A sum of squares for six Majorana fermions with five couplings

The γᵢ are Hermitian, with γᵢγⱼ + γⱼγᵢ = 2δᵢⱼ, and act on 8 states, of both fermion parities. A string is a Hermitian product such as iγ₁γ₂, and squares to 1. Enclose the lowest eigenvalue E₀ of
  (a) H = −4iγ₂γ₅ − 3γ₁γ₂γ₃γ₄ + 3γ₁γ₃γ₄γ₅ − γ₁γ₃γ₄γ₆ + 3γ₃γ₄γ₅γ₆
  (b) H = 2iγ₂γ₅ + γ₁γ₂γ₃γ₄ + γ₁γ₃γ₄γ₅ + 2γ₁γ₃γ₄γ₆ + γ₃γ₄γ₅γ₆
  (c) H = −iγ₂γ₅ + 2γ₁γ₂γ₃γ₄ − γ₁γ₃γ₄γ₅ + γ₁γ₃γ₄γ₆ + γ₃γ₄γ₅γ₆

Bounds are rounded outwards (lower ones down, upper ones up). Percentages come from the rounded numbers as printed.

(a) Giving each term its own lowest eigenvalue, E₀ ≥ −14. The aim is to write the energy as a constant plus squares A†A, whose means cannot be negative. Take
  A₁ = 3 + 8γ₃γ₄γ₅γ₆ + γ₁γ₅ + 3γ₁γ₆ + 4iγ₂γ₃γ₄γ₆ + 3γ₁γ₂γ₅γ₆
    A₁†A₁ = 108 + 48γ₃γ₄γ₅γ₆ + 18γ₁γ₂γ₅γ₆ − 16γ₁γ₃γ₄γ₆ + 48γ₁γ₃γ₄γ₅ − 64iγ₂γ₅ − 48γ₁γ₂γ₃γ₄ + 8iγ₁γ₂γ₃γ₄γ₅γ₆
Let W = A₁†A₁, and compare it with the energy term by term:
operator | coefficient in W | in 16H
iγ₂γ₅ | −64 | −64
γ₁γ₂γ₃γ₄ | −48 | −48
γ₁γ₃γ₄γ₅ | 48 | 48
γ₁γ₃γ₄γ₆ | −16 | −16
γ₃γ₄γ₅γ₆ | 48 | 48
γ₁γ₂γ₅γ₆ | 18 | 0
iγ₁γ₂γ₃γ₄γ₅γ₆ | 8 | 0
1 | 108 | 0
So 16H = W − 108 − 18γ₁γ₂γ₅γ₆ − 8iγ₁γ₂γ₃γ₄γ₅γ₆. As ⟨W⟩ ≥ 0 and no string's mean exceeds 1 in size, E₀ ≥ (−108 − 18 − 8)/16 = −67/8 = −8.375.

For an upper bound, start from the uniform mixture with γ₁γ₂γ₃γ₄ = 1, γ₃γ₄γ₅γ₆ = −1. With c = cos θ and s = sin θ, U = exp(iθG/2) has U†PU = cP + i·sPG if P anticommutes with G. Apply U in turn for
  G = γ₁γ₃γ₄γ₅, c₁ = 4/5, s₁ = −3/5
  G = iγ₁γ₆, c₂ = 15/17, s₂ = 8/17
Only products of the fixed strings have nonzero means in the starting state, so ⟨iγ₂γ₅⟩ = −s₁ = 3/5, ⟨γ₁γ₂γ₃γ₄⟩ = c₁c₂ = 12/17, ⟨γ₁γ₃γ₄γ₅⟩ = −c₁s₂ = −32/85, ⟨γ₁γ₃γ₄γ₆⟩ = 0, ⟨γ₃γ₄γ₅γ₆⟩ = −c₁c₂ = −12/17. This gives ⟨H⟩ = −4·(3/5) − 3·(12/17) + 3·(−32/85) + 3·(−12/17) = −132/17 ≤ −7.7647.

Hence −8.375 ≤ E₀ ≤ −7.7647, a gap of 7.9% of the trial energy's depth below the spectrum's mean (at 0). Numerically (uncertified) E₀ ≈ −8.3666, so the upper bound has 99% of the slack.

(b) Term by term, E₀ ≥ −7. Take
  A₁ = 2 + 9γ₃γ₄γ₅γ₆ − 4γ₁γ₅ + 2γ₁γ₆ − 4iγ₂γ₃γ₄γ₆ − 2γ₁γ₂γ₅γ₆
    A₁†A₁ = 125 + 36γ₃γ₄γ₅γ₆ − 8γ₁γ₂γ₅γ₆ + 72γ₁γ₃γ₄γ₆ + 36γ₁γ₃γ₄γ₅ + 72iγ₂γ₅ + 36γ₁γ₂γ₃γ₄ + 32iγ₁γ₂γ₃γ₄γ₅γ₆
Let W = A₁†A₁:
operator | in W | in 36H
iγ₂γ₅ | 72 | 72
γ₁γ₂γ₃γ₄ | 36 | 36
γ₁γ₃γ₄γ₅ | 36 | 36
γ₁γ₃γ₄γ₆ | 72 | 72
γ₃γ₄γ₅γ₆ | 36 | 36
γ₁γ₂γ₅γ₆ | −8 | 0
iγ₁γ₂γ₃γ₄γ₅γ₆ | 32 | 0
1 | 125 | 0
So 36H = W − 125 + 8γ₁γ₂γ₅γ₆ − 32iγ₁γ₂γ₃γ₄γ₅γ₆. Thus E₀ ≥ (−125 − 8 − 32)/36 = −55/12 ≥ −4.5834.

For an upper bound, start from the uniform mixture with iγ₂γ₅ = γ₁γ₃γ₄γ₆ = −1. Apply U in turn for
  G = iγ₅γ₆, c₁ = 24/25, s₁ = −7/25
  G = iγ₂γ₆, c₂ = 24/25, s₂ = −7/25
  G = iγ₁γ₅, c₃ = 40/41, s₃ = 9/41
Then ⟨iγ₂γ₅⟩ = ⟨γ₁γ₃γ₄γ₆⟩ = −c₁c₂c₃ = −4608/5125, ⟨γ₁γ₂γ₃γ₄⟩ = c₁s₂c₃ = −1344/5125, ⟨γ₁γ₃γ₄γ₅⟩ = s₁ = −7/25, ⟨γ₃γ₄γ₅γ₆⟩ = −c₁c₂s₃ = −5184/25625. This gives ⟨H⟩ = 2·(−4608/5125) − 1344/5125 − 7/25 + 2·(−4608/5125) − 5184/25625 ≤ −4.3410.

Hence −4.5834 ≤ E₀ ≤ −4.3410, a gap of 5.6% of the trial energy's depth below the spectrum's mean (at 0). Numerically E₀ ≈ −4.5826, so the upper bound has over 99% of the slack.

(c) Term by term, E₀ ≥ −6. Take
  A₁ = 1 − 4γ₁γ₃γ₄γ₅ + 2γ₂γ₅ + γ₁γ₆ − γ₅γ₆ − iγ₁γ₂γ₃γ₄
    A₁†A₁ = 24 − 8γ₁γ₃γ₄γ₅ − 8iγ₂γ₅ + 16γ₁γ₂γ₃γ₄ + 8γ₃γ₄γ₅γ₆ + 8γ₁γ₃γ₄γ₆ − 4γ₁γ₂γ₅γ₆ − 2iγ₁γ₂γ₃γ₄γ₅γ₆
Let W = A₁†A₁:
operator | in W | in 8H
iγ₂γ₅ | −8 | −8
γ₁γ₂γ₃γ₄ | 16 | 16
γ₁γ₃γ₄γ₅ | −8 | −8
γ₁γ₃γ₄γ₆ | 8 | 8
γ₃γ₄γ₅γ₆ | 8 | 8
γ₁γ₂γ₅γ₆ | −4 | 0
iγ₁γ₂γ₃γ₄γ₅γ₆ | −2 | 0
1 | 24 | 0
So 8H = W − 24 + 4γ₁γ₂γ₅γ₆ + 2iγ₁γ₂γ₃γ₄γ₅γ₆. Thus E₀ ≥ (−24 − 4 − 2)/8 = −15/4 = −3.75.

For an upper bound, start from the uniform mixture with γ₁γ₂γ₃γ₄ = γ₃γ₄γ₅γ₆ = −1. Apply U in turn for
  G = iγ₂γ₅, c₁ = 24/25, s₁ = −7/25
  G = iγ₁γ₅, c₂ = 24/25, s₂ = −7/25
  G = γ₂γ₃γ₄γ₆, c₃ = 24/25, s₃ = −7/25
Then ⟨iγ₂γ₅⟩ = −c₁c₂s₃ = 4032/15625, ⟨γ₁γ₂γ₃γ₄⟩ = ⟨γ₃γ₄γ₅γ₆⟩ = −c₁c₂c₃ = −13824/15625, ⟨γ₁γ₃γ₄γ₅⟩ = −s₁ = 7/25, ⟨γ₁γ₃γ₄γ₆⟩ = c₁s₂c₃ = −4032/15625. This gives ⟨H⟩ = −4032/15625 + 2·(−13824/15625) − 7/25 − 4032/15625 − 13824/15625 ≤ −3.4503.

Hence −3.75 ≤ E₀ ≤ −3.4503, a gap of 8.7% of the trial energy's depth below the spectrum's mean (at 0). Numerically E₀ ≈ −3.7417, so the upper bound has 97% of the slack.